A particle in a wavy disc with the harmonics 2, 4 and 6

A hard wall follows (ρ cos t, ρ sin t), with ρ = 1 + 0.1 cos 2t + 0.05 cos 4t + 0.05 cos 6t. Bound the lowest eigenvalue λ of the continuum −∇² inside.

Bounds, including those on the sums u and v, are rounded outwards (lower ones down, upper ones up). Percentages come from the printed bounds.

The area is 1.0075π, so Faber–Krahn gives λ ≥ 5.740. In polar coordinates, these two sums solve −∇²ψ = k²ψ exactly, for k = 2.42 and 2.47:

u = J₀(2.42r) + 0.24 J₂(2.42r) cos 2θ + 0.51 J₄(2.42r) cos 4θ + 16 J₆(2.42r) cos 6θ − 260 J₈(2.42r) cos 8θ
v = J₀(2.47r) + 0.23 J₂(2.47r) cos 2θ + 0.59 J₄(2.47r) cos 4θ + 14 J₆(2.47r) cos 6θ − 220 J₈(2.47r) cos 8θ

Along the part of the wall that symmetry doesn't repeat, with each term rounded to four decimals and left out if that gives zero:

t | r | u on the wall | v on the wall
0° | 1.200 | −0.2258 + 0.1160 + 0.0610 + 0.1532 − 0.1005 = 0.0039 | −0.2476 + 0.1116 + 0.0751 + 0.1496 − 0.0992 = −0.0105
7.5° | 1.175 | −0.2028 + 0.1114 + 0.0495 + 0.0968 − 0.0430 = 0.0119 | −0.2254 + 0.1074 + 0.0610 + 0.0946 − 0.0424 = −0.0048
15° | 1.112 | −0.1381 + 0.0974 + 0.0239 + 0.0282 = 0.0114 | −0.1623 + 0.0943 + 0.0296 + 0.0279 = −0.0105
22.5° | 1.035 | −0.0511 + 0.0758 − 0.0484 + 0.0328 = 0.0091 | −0.0765 + 0.0738 − 0.0474 + 0.0325 = −0.0176
30° | 0.975 | 0.0237 + 0.0509 − 0.0155 − 0.0490 + 0.0104 = 0.0205 | −0.0018 + 0.0497 − 0.0192 − 0.0480 + 0.0102 = −0.0091
37.5° | 0.947 | 0.0597 + 0.0256 − 0.0243 − 0.0295 − 0.0083 = 0.0232 | 0.0343 + 0.0251 − 0.0301 − 0.0289 − 0.0082 = −0.0078
45° | 0.950 | 0.0561 − 0.0283 − 0.0170 = 0.0108 | 0.0306 − 0.0351 − 0.0168 = −0.0213
52.5° | 0.966 | 0.0351 − 0.0261 − 0.0260 + 0.0329 − 0.0097 = 0.0062 | 0.0096 − 0.0255 − 0.0322 + 0.0323 − 0.0096 = −0.0254
60° | 0.975 | 0.0237 − 0.0509 − 0.0155 + 0.0490 + 0.0104 = 0.0167 | −0.0018 − 0.0497 − 0.0192 + 0.0480 + 0.0102 = −0.0125
67.5° | 0.965 | 0.0371 − 0.0713 + 0.0326 + 0.0191 = 0.0175 | 0.0116 − 0.0696 + 0.0320 + 0.0189 = −0.0071
75° | 0.938 | 0.0713 − 0.0849 + 0.0136 + 0.0077 = 0.0077 | 0.0459 − 0.0831 + 0.0168 + 0.0076 = −0.0128
82.5° | 0.911 | 0.1073 − 0.0918 + 0.0212 − 0.0237 − 0.0062 = 0.0068 | 0.0822 − 0.0900 + 0.0264 − 0.0233 − 0.0061 = −0.0108
90° | 0.900 | 0.1226 − 0.0938 + 0.0235 − 0.0312 − 0.0112 = 0.0099 | 0.0976 − 0.0919 + 0.0292 − 0.0307 − 0.0111 = −0.0069

A fine grid with a bound on the second derivative proves u ≥ 0.0037 and v ≤ −0.0042 on the whole wall. As v(0) = 1, a nodal domain of v lies inside, so λ ≤ 2.47² = 6.1009. If u were negative somewhere inside, that nodal domain would have the level 2.42², and so by Faber–Krahn an area of at least 0.9874π. For r ≤ 0.15, |Jₘ(x)| ≤ (x/2)ᵐ/m! gives u ≥ J₀(0.363) − 0.004 > 0. The remaining area 0.985π is too small. So u is positive, and by Barta λ ≥ 2.42² = 5.8564. Linear programs for the coefficients, which must leave a margin for the gaps in the grid, give:

highest order | lower | upper | gap/upper | time
0 | 4.01 | 7.15 | 44% | 0.2 s
2 | 5.28 | 6.59 | 20% | 0.4 s
4 | 5.49 | 6.40 | 14% | 0.4 s
8 | 5.91 | 6.05 | 2.3% | 0.6 s
14 | 5.954 | 6.004 | 0.83% | 0.8 s
22 | 5.973 | 5.985 | 0.20% | 1.2 s
34 | 5.9749 | 5.9829 | 0.13% | 1.8 s

The best lower bound, 5.9749, beats Faber–Krahn by 4.1%.